Weighted Anderson clusters for a spin-(½, 5/2, ½, ½) Heisenberg strip with four sites, one square and two pentagons per cell

Each cell n ∈ ℤ has spins aₙ, bₙ, cₙ and dₙ of lengths ½, 5/2, ½ and ½ (ħ = 1), and

H = Σₙ [aₙ·cₙ + aₙ·dₙ + aₙ·aₙ₊₁ + bₙ·aₙ₊₁ + cₙ·bₙ₊₁ + dₙ·bₙ₊₁].

Bound the ground-state energy per cell, e, by sharing each coupling among its copies in a finite cluster, equally and then optimally.

Gaps come from the printed, rounded bounds.

If the translates of K add up to H, then e is at least K's lowest level. All bounds are verified and rounded outwards. On the consecutive sites d₁, a₂, b₂, c₂, d₂, a₃, b₃ (written d₁…b₃), equal shares give

K = a₂·c₂ + a₂·d₂ + a₂·a₃ + b₂·a₃ + c₂·b₃ + (1/2) (d₁·b₂ + d₂·b₃).

The lowest sectors of K begin at −5.678 for total spin ½ (20 multiplets), −5.771 for 3/2 (30), −5.887 for 5/2 (32) and −6.0093 for 7/2 (31). So e ≥ −6.010.

The lowest multiplet has ⟨d₁·b₂⟩ = −1.75 and ⟨d₂·b₃⟩ = −1.57. To first order, moving part of a positive coupling to a copy with a higher mean raises the level. Optimizing and rounding gives

K = a₂·c₂ + a₂·d₂ + a₂·a₃ + b₂·a₃ + c₂·b₃ + d₂·b₃.

The lowest sectors of K begin at −5.722 for total spin 3/2, −5.842 for 5/2, −5.9653 for 7/2 and −5.9653 for 9/2. So e ≥ −5.966. These shares leave d₁ out altogether.

Matrix-product states of bond dimension χ give e ≤ −4.832 (χ = 2), −5.273 (χ = 4), −5.493 (χ = 8), −5.526 (χ = 16), −5.565 (χ = 32) and −5.571 (χ = 48). For 9 of the 13 clusters tried, picked by their results, the table has the lower bound with equal shares, that level's total spin, and the bound with optimized shares. A gap is the distance to −5.571 as a fraction of |e| ≈ 5.571.

cluster | spins | states | equal shares | total spin | gap | optimized | gap | time
a₁…b₂ | 6 | 576 | −5.966 | 4 | 7.1% | −5.966 | 7.1% | 0.01 s
a₁…c₂ | 7 | 1152 | −5.935 | 9/2 | 6.5% | −5.935 | 6.5% | 0.02 s
a₁…d₂ | 8 | 2304 | −5.909 | 5 | 6.1% | −5.908 | 6.0% | 0.04 s
b₁…a₃ | 8 | 2304 | −6.060 | 2 | 8.8% | −5.990 | 7.5% | 0.04 s
c₁…b₃ | 8 | 2304 | −6.046 | 3 | 8.5% | −5.959 | 7.0% | 0.05 s
d₁…c₃ | 8 | 2304 | −5.977 | 4 | 7.3% | −5.930 | 6.4% | 0.05 s
a₁…a₃ | 9 | 4608 | −5.762 | 9/2 | 3.4% | −5.717 | 2.6% | 0.1 s
a₁…b₃ | 10 | 27648 | −5.747 | 2 | 3.2% | −5.706 | 2.4% | 2 s
c₁…a₄ | 11 | 18432 | −5.773 | 7/2 | 3.6% | −5.706 | 2.4% | 1 s

So −5.706 ≤ e ≤ −5.571. The lower bound comes from the row c₁…a₄, whose shares are listed below. On d₁…c₃ optimizing gains 0.047. With the rest kept equal, reweighting aₙ·cₙ alone recovers 0.1% of the unrounded gain; dₙ·bₙ₊₁ alone, 99.9% (separate gains need not add up).

On c₁…a₄, the rounded shares below, listed from left to right, prove e ≥ −5.706. At the optimum, some state of the lowest level gives all copies of a term one mean. The means are uncertified.

term | copies' means at equal shares | new shares | common mean at the optimum | trial state
aₙ·cₙ | −0.30, −0.31 | 0.58, 0.42 | −0.256 | −0.203
aₙ·dₙ | −0.30, −0.31 | 0.58, 0.42 | −0.256 | −0.203
aₙ·aₙ₊₁ | −0.24, 0.04 | 0.43, 0.57 | −0.102 | −0.055
bₙ·aₙ₊₁ | −1.55, −1.73 | 0.75, 0.25 | −1.671 | −1.667
cₙ·bₙ₊₁ | −1.75, −1.68 | 0.11, 0.89 | −1.710 | −1.722
dₙ·bₙ₊₁ | −1.75, −1.68 | 0.11, 0.89 | −1.710 | −1.722

With coupling J on dₙ·bₙ₊₁, the cluster d₁…b₃ has these rounded best shares. The upper bounds use χ ≤ 16.

J | equal-share bound | shares of dₙ·bₙ₊₁ | e ≥ | e ≤
0.25 | −4.818 | 0, 0.25 | −4.770 | −4.270
0.5 | −5.199 | 0, 0.5 | −5.146 | −4.680
1.5 | −6.850 | 0.1, 1.4 | −6.812 | −6.394
2 | −7.703 | 0.1, 1.9 | −7.672 | −7.260